Sturm sequences for two spins 3 in opposite fields

Two spins 3 with total Sᶻ = 0 have H = JS₁ᶻS₂ᶻ + b(S₁ᶻ − S₂ᶻ) + g(S₁⁺S₂⁻ + h.c.). Enclose the two lowest levels E₀ and E₁ for
  (a) J = −2, b = −3, g = 2
  (b) J = −2, b = 8, g = 3
  (c) J = 1, b = 8, g = 1
  (d) J = −2, b = 4, g = 3

Bounds are rounded outwards (lower ones down, upper ones up). Percentages come from the rounded numbers as printed, and are rounded up.

(a) In the states with S₁ᶻ = k − 3, for k = 0 to 6, H is tridiagonal, and the squared element from k to k + 1 is cₖ = g²(k + 1)²(6 − k)². The diagonal is d = (36, 20, 8, 0, −4, −4, 0), and c = (144, 400, 576, 576, 400, 144). With √c ≤ (12, 20, 24, 24, 20, 12), Gershgorin gives E₀ ≥ −48. Gaussian elimination writes H − E as a sum of squares, weighted by the pivots q₀ = d₀ − E and qₖ₊₁ = dₖ₊₁ − E − cₖ/qₖ. By Sylvester's law of inertia, as many are negative as there are levels below E. They are exact fractions, shown rounded:
E | pivots (rounded) | levels below E
−39.5 | 75.50, 57.59, 40.55, 25.30, 12.73, 4.08, 4.20 | 0
−39.4 | 75.40, 57.49, 40.44, 25.16, 12.50, 3.41, −2.82 | 1
−19.3 | 55.30, 36.70, 16.40, −15.82, 51.70, 7.56, 0.26 | 1
−19.2 | 55.20, 36.59, 16.27, −16.21, 50.74, 7.32, −0.48 | 2
So −39.5 < E₀ < −39.4 and −19.3 < E₁ < −19.2. E₁ − E₀ is 20.2 to within 0.5%.

(b) The diagonal is d = (−30, −24, −14, 0, 18, 40, 66), and c = (324, 900, 1296, 1296, 900, 324). With √c ≤ (18, 30, 36, 36, 30, 18), Gershgorin gives E₀ ≥ −80.
E | pivots (rounded) | levels below E
−67 | 37.00, 34.24, 26.72, 18.49, 14.92, 46.67, 126.06 | 0
−66 | 36.00, 33.00, 24.73, 13.59, −11.38, 185.11, 130.25 | 1
−41 | 11.00, −12.45, 99.26, 27.94, 12.62, 9.69, 73.57 | 1
−40 | 10.00, −16.40, 80.88, 23.98, 3.95, −148.10, 108.19 | 2
So −67 < E₀ < −66 and −41 < E₁ < −40. E₁ − E₀ is 26 to within 3.9%.

(c) The diagonal is d = (−57, −36, −17, 0, 15, 28, 39), and c = (36, 100, 144, 144, 100, 36). With √c ≤ (6, 10, 12, 12, 10, 6), Gershgorin gives E₀ ≥ −63.
E | pivots (rounded) | levels below E
−58.8 | 1.80, 2.80, 6.09, 35.14, 69.70, 85.37, 97.38 | 0
−58.7 | 1.70, 1.52, −23.94, 64.72, 71.47, 85.30, 97.28 | 1
−39.4 | −17.60, 5.45, 4.04, 3.72, 15.71, 61.03, 77.81 | 1
−39.3 | −17.70, 5.33, 3.55, −1.24, 170.36, 66.71, 77.76 | 2
So −58.8 < E₀ < −58.7 and −39.4 < E₁ < −39.3. E₁ − E₀ is 19.4 to within 0.6%.

(d) The diagonal is d = (−6, −8, −6, 0, 10, 24, 42), and c = (324, 900, 1296, 1296, 900, 324). With √c ≤ (18, 30, 36, 36, 30, 18), Gershgorin gives E₀ ≥ −72.
E | pivots (rounded) | levels below E
−60 | 54.00, 46.00, 34.43, 22.36, 12.05, 9.30, 67.17 | 0
−59 | 53.00, 44.89, 32.95, 19.67, 3.10, −207.01, 102.57 | 1
−32 | 26.00, 11.54, −52.00, 56.92, 19.23, 9.20, 38.80 | 1
−31 | 25.00, 10.04, −64.64, 51.05, 15.61, −2.65, 195.47 | 2
So −60 < E₀ < −59 and −32 < E₁ < −31. E₁ − E₀ is 28 to within 3.6%.